The Jordan–Wigner solution of the XY model on a square

Each site has a spin ½ with Pauli matrices X, Y, Z, and a string is a product of these. Enclose the lowest eigenvalue E₀ of
  (a) H = X₁X₂ + X₂X₃ + X₃X₄ + X₁X₄ − Y₁Y₂ − Y₂Y₃ − Y₃Y₄ − Y₁Y₄
  (b) H = −3X₁X₂ − 3X₂X₃ − 3X₃X₄ − 3X₁X₄ − 2Y₁Y₂ − 2Y₂Y₃ − 2Y₃Y₄ − 2Y₁Y₄
  (c) H = −X₁X₂ − X₂X₃ − X₃X₄ − X₁X₄ + 2Y₁Y₂ + 2Y₂Y₃ + 2Y₃Y₄ + 2Y₁Y₄
  (d) H = 2X₁X₂ − 3X₂X₃ + 2X₃X₄ − 3X₁X₄ − 3Y₁Y₂ − Y₂Y₃ − Y₃Y₄ − Y₁Y₄

Bounds, including intermediate ones, are rounded outwards (lower ones down, upper ones up). Percentages come from the rounded numbers as printed.

(a) Let aⱼ = Z₁⋯Zⱼ₋₁Xⱼ and bⱼ = Z₁⋯Zⱼ₋₁Yⱼ, which all anticommute and square to 1. The parity Π = Z₁Z₂Z₃Z₄ commutes with H. Then X₁X₂ = ia₂b₁, X₂X₃ = ia₃b₂, X₃X₄ = ia₄b₃, X₁X₄ = −ia₁b₄Π, Y₁Y₂ = ia₁b₂, Y₂Y₃ = ia₂b₃, Y₃Y₄ = ia₃b₄, Y₁Y₄ = −ia₄b₁Π. So H = Σ Mⱼₖ iaⱼbₖ in each sector. Rotating the a's and the b's separately makes M diagonal, so the levels are Σ ±ε over its singular values ε. The level −Σε has Π = sign det M, and each change of a sign flips Π.

For Π = 1, M = [[0, −1, 0, −1], [1, 0, −1, 0], [0, 1, 0, −1], [1, 0, 1, 0]] and MMᵀ = [[2, 0, 0, 0], [0, 2, 0, 0], [0, 0, 2, 0], [0, 0, 0, 2]], with characteristic polynomial x⁴ − 8x³ + 24x² − 32x + 16 = (x − 2)⁴. Its roots x = ε² give
  ε² = 2, so ε = √2, four times
As det M = 4, no mode need be excited. The lowest level is −√2 − √2 − √2 − √2 = −4√2 ≈ −5.6569.

For Π = −1, M = [[0, −1, 0, 1], [1, 0, −1, 0], [0, 1, 0, −1], [−1, 0, 1, 0]] and MMᵀ = [[2, 0, −2, 0], [0, 2, 0, −2], [−2, 0, 2, 0], [0, −2, 0, 2]], with characteristic polynomial x⁴ − 8x³ + 16x² = x²(x − 4)². Its roots x = ε² give
  ε² = 4, so ε = 2, twice
  ε² = 0, so ε = 0, twice
As det M = 0, a zero mode fixes the parity at no cost. The lowest level is −2 − 2 = −4.

So E₀ = −4√2 ≈ −5.6569, and the ground state has Π = 1. The term-by-term bound, −8, is 41% too low.

(b) For Π = 1, M = [[0, −2, 0, 3], [−3, 0, −2, 0], [0, −3, 0, −2], [2, 0, −3, 0]] and MMᵀ = [[13, 0, 0, 0], [0, 13, 0, 0], [0, 0, 13, 0], [0, 0, 0, 13]], with characteristic polynomial x⁴ − 52x³ + 1014x² − 8788x + 28561 = (x − 13)⁴. Its roots x = ε² give
  ε² = 13, so ε = √13, four times
As det M = 169, no mode need be excited. The lowest level is −√13 − √13 − √13 − √13 = −4√13 ≈ −14.4222.

For Π = −1, M = [[0, −2, 0, −3], [−3, 0, −2, 0], [0, −3, 0, −2], [−2, 0, −3, 0]] and MMᵀ = [[13, 0, 12, 0], [0, 13, 0, 12], [12, 0, 13, 0], [0, 12, 0, 13]], with characteristic polynomial x⁴ − 52x³ + 726x² − 1300x + 625 = (x − 25)²(x − 1)². Its roots x = ε² give
  ε² = 25, so ε = 5, twice
  ε² = 1, so ε = 1, twice
As det M = −25, no mode need be excited. The lowest level is −1 − 1 − 5 − 5 = −12.

So E₀ = −4√13 ≈ −14.4222, and the ground state has Π = 1. The term-by-term bound, −20, is 39% too low.

(c) For Π = 1, M = [[0, 2, 0, 1], [−1, 0, 2, 0], [0, −1, 0, 2], [−2, 0, −1, 0]] and MMᵀ = [[5, 0, 0, 0], [0, 5, 0, 0], [0, 0, 5, 0], [0, 0, 0, 5]], with characteristic polynomial x⁴ − 20x³ + 150x² − 500x + 625 = (x − 5)⁴. Its roots x = ε² give
  ε² = 5, so ε = √5, four times
As det M = 25, no mode need be excited. The lowest level is −√5 − √5 − √5 − √5 = −4√5 ≈ −8.9443.

For Π = −1, M = [[0, 2, 0, −1], [−1, 0, 2, 0], [0, −1, 0, 2], [2, 0, −1, 0]] and MMᵀ = [[5, 0, −4, 0], [0, 5, 0, −4], [−4, 0, 5, 0], [0, −4, 0, 5]], with characteristic polynomial x⁴ − 20x³ + 118x² − 180x + 81 = (x − 9)²(x − 1)². Its roots x = ε² give
  ε² = 9, so ε = 3, twice
  ε² = 1, so ε = 1, twice
As det M = −9, no mode need be excited. The lowest level is −1 − 1 − 3 − 3 = −8.

So E₀ = −4√5 ≈ −8.9443, and the ground state has Π = 1. The term-by-term bound, −12, is 34% too low.

(d) For Π = 1, M = [[0, −3, 0, 3], [2, 0, −1, 0], [0, −3, 0, −1], [1, 0, 2, 0]] and MMᵀ = [[18, 0, 6, 0], [0, 5, 0, 0], [6, 0, 10, 0], [0, 0, 0, 5]], with characteristic polynomial x⁴ − 38x³ + 449x² − 2140x + 3600 = (x − 5)²(x² − 28x + 144). Its roots x = ε² give
  ε² = 5, so ε = √5, twice
  ε² = 14 − 2√13, so 2.605 < ε < 2.606
  ε² = 14 + 2√13, so 4.605 < ε < 4.606
As det M = 60, no mode need be excited. The lowest level is at least −√5 − √5 − 2.606 − 4.606 = −1803/250 − 2√5 ≥ −11.685 and at most −11.682.

For Π = −1, M = [[0, −3, 0, −3], [2, 0, −1, 0], [0, −3, 0, −1], [−1, 0, 2, 0]] and MMᵀ = [[18, 0, 12, 0], [0, 5, 0, −4], [12, 0, 10, 0], [0, −4, 0, 5]], with characteristic polynomial x⁴ − 38x³ + 325x² − 612x + 324 = (x − 9)(x − 1)(x² − 28x + 36). Its roots x = ε² give
  ε² = 9, so ε = 3
  ε² = 1, so ε = 1
  ε² = 14 − 4√10, so 1.162 < ε < 1.163
  ε² = 14 + 4√10, so 5.162 < ε < 5.163
As det M = −18, no mode need be excited. The lowest level is at least −1 − 1.163 − 3 − 5.163 = −10.326 and at most −10.324.

So −11.685 ≤ E₀ ≤ −11.682, and the ground state has Π = 1. The term-by-term bound, −16, is 37% deeper than this lower bound.